Three-photon Rabi model with a Kerr term: bounds on ⟨a†²a²⟩

A doublet (σz = ±1, σ₊ = σ₋† = |↑⟩⟨↓|) couples to an untruncated oscillator a. In units of a's quantum,
H = a†a + σz + 0.2a†²a² + 0.3(a³ + a†³)(σ₊ + σ₋).
Enclose ⟨a†²a²⟩ in the lowest of the states that H connects to |0,↑⟩ (no quanta).

Bounds are rounded outwards (lower ones down, upper ones up), and pivots are rounded down. Widths come from the printed numbers.

a³σ₋ annihilates |0,↑⟩, and a†³σ₋ and a†³σ₊ alternately generate |0,↑⟩, |3,↓⟩, |6,↑⟩, |9,↓⟩, |12,↑⟩, …. In this chain d(n) = ⟨n|H|n⟩ and β(n) = ⟨n−1|H|n⟩², counting sites from 0.
|6j,↑⟩: d(2j) = 6j + 1 + 0.2(6j)(6j−1) = 7.2j² + 4.8j + 1, β(2j) = 0.09(6j)(6j−1)(6j−2).
|6j+3,↓⟩: d(2j+1) = (6j+3) − 1 + 0.2(6j+3)(6j+2) = 7.2j² + 12j + 3.2, β(2j+1) = 0.09(6j+3)(6j+2)(6j+1).
Thus d = 1, 3.2, 13, 22.4, 39.4, 56, 80.2, 104, … and β = 0, 0.54, 10.8, 45.36, 118.8, 245.7, 440.64, 718.2, ….

The lowest state is a trial state for H + εa†²a², whose lowest level therefore obeys E(ε) ≤ E(0) + ε⟨a†²a²⟩. So E(0) is needed from above, and E(±ε) from below. The state ψ = (500, −249, 83, −31, 10, −3, 1) has Σψ² = 319961 and Σdψ² = 250000 + 198403.2 + 89557 + 21526.4 + 3940 + 504 + 80.2 = 564010.8, and the links subtract 2(124500√0.54 + 20667√10.8 + 2573√45.36 + 310√118.8 + 30√245.7 + 3√440.64) ≥ 361296, so ⟨H⟩ ≤ (564010.8 − 361296)/319961 ≤ 0.6336. Its own value of a†²a², (372006 + 206670 + 69192 + 13200 + 1890 + 306)/319961 ≈ 2.07, is no bound.

For ε = 0.05, d(2j) = 9j² + 4.5j + 1 and d(2j+1) = 9j² + 13.5j + 3.5. For any weight q > 0, a link can lower the energy by at most qψ(n)² + (β/q)ψ(n−1)², by a completed square. So H ≥ diag R, with R(n) = d(n) − q(n) − β(n+1)/q(n+1) and q(0) = 0. The weights q(2j) = 0.1(6j)(6j−1) and q(2j+1) = 0.1(6j+3)(6j+2) give
R(2j) = 9j² + 4.5j + 1 − 0.1(6j)(6j−1) − 0.9(6j+1) = 5.4j² − 0.3j + 0.1,
R(2j+1) = 9j² + 13.5j + 3.5 − 0.1(6j+3)(6j+2) − 0.9(6j+4) = 5.4j² + 5.1j − 0.7.
Beyond site 7, R(n) ≥ R(8) = 85.3 ≥ x = 0.7112, so there the pivots of H − x, eliminated inwards by p(n) = d(n) − x − β(n+1)/p(n+1), are at least q(n). From q(8) = 55.2, rounding down:
p(7): 124.2888 − 1092.96/55.2 → 104.4888
p(6): 94.7888 − 718.2/104.4888 → 87.9153
p(5): 65.7888 − 440.64/87.9153 → 60.7767
p(4): 45.2888 − 245.7/60.7767 → 41.2461
p(3): 25.2888 − 118.8/41.2461 → 22.4085
p(2): 13.7888 − 45.36/22.4085 → 11.7645
p(1): 2.7888 − 10.8/11.7645 → 1.8707
p(0): 0.2888 − 0.54/1.8707 → 0.0001
All are positive, so E(0.05) ≥ 0.7112.

For ε = −0.05, d(2j) = 5.4j² + 5.1j + 1 and d(2j+1) = 5.4j² + 10.5j + 2.9. The same q gives R(2j) = 1.8j² + 0.3j + 0.1 and R(2j+1) = 1.8j² + 2.1j − 1.3. Beyond site 7, R(n) ≥ R(8) = 30.1 ≥ x = 0.4736, and from q(8) = 55.2:
p(7): 82.5264 − 1092.96/55.2 → 62.7264
p(6): 64.4264 − 718.2/62.7264 → 52.9766
p(5): 45.0264 − 440.64/52.9766 → 36.7087
p(4): 32.3264 − 245.7/36.7087 → 25.6331
p(3): 18.3264 − 118.8/25.6331 → 13.6917
p(2): 11.0264 − 45.36/13.6917 → 7.7134
p(1): 2.4264 − 10.8/7.7134 → 1.0262
p(0): 0.5264 − 0.54/1.0262 → 0.0001
So E(−0.05) ≥ 0.4736.

Hence ⟨a†²a²⟩ ≥ (0.7112 − 0.6336)/0.05 = 1.552 and ⟨a†²a²⟩ ≤ (0.6336 − 0.4736)/0.05 = 3.2. With more digits in the energies, and ⟨a†²a²⟩ ≈ 2.07 as the scale:
last site kept | ε | lower | upper | width/⟨a†²a²⟩
3 | ±0.1 | 1.1 | 12.0 | 5.3
3 | ±0.01 | −0.98 | 6.55 | 3.6
3 | ±0.001 | −32.4 | 37.9 | 34
7 | ±0.1 | 1.25 | 9.15 | 3.8
7 | ±0.01 | 1.93 | 2.23 | 0.14
7 | ±0.001 | 2.050 | 2.088 | 0.018
11 | ±0.1 | 1.25 | 9.08 | 3.8
11 | ±0.01 | 1.93 | 2.22 | 0.14
11 | ±0.001 | 2.054 | 2.083 | 0.014

The curvature −E″(0) ≈ 28 adds about 28|ε| to the width at small ε, while errors in the energies are divided by |ε|. From the row with last site 11 and ε = ±0.001, 2.054 ≤ ⟨a†²a²⟩ ≤ 2.083.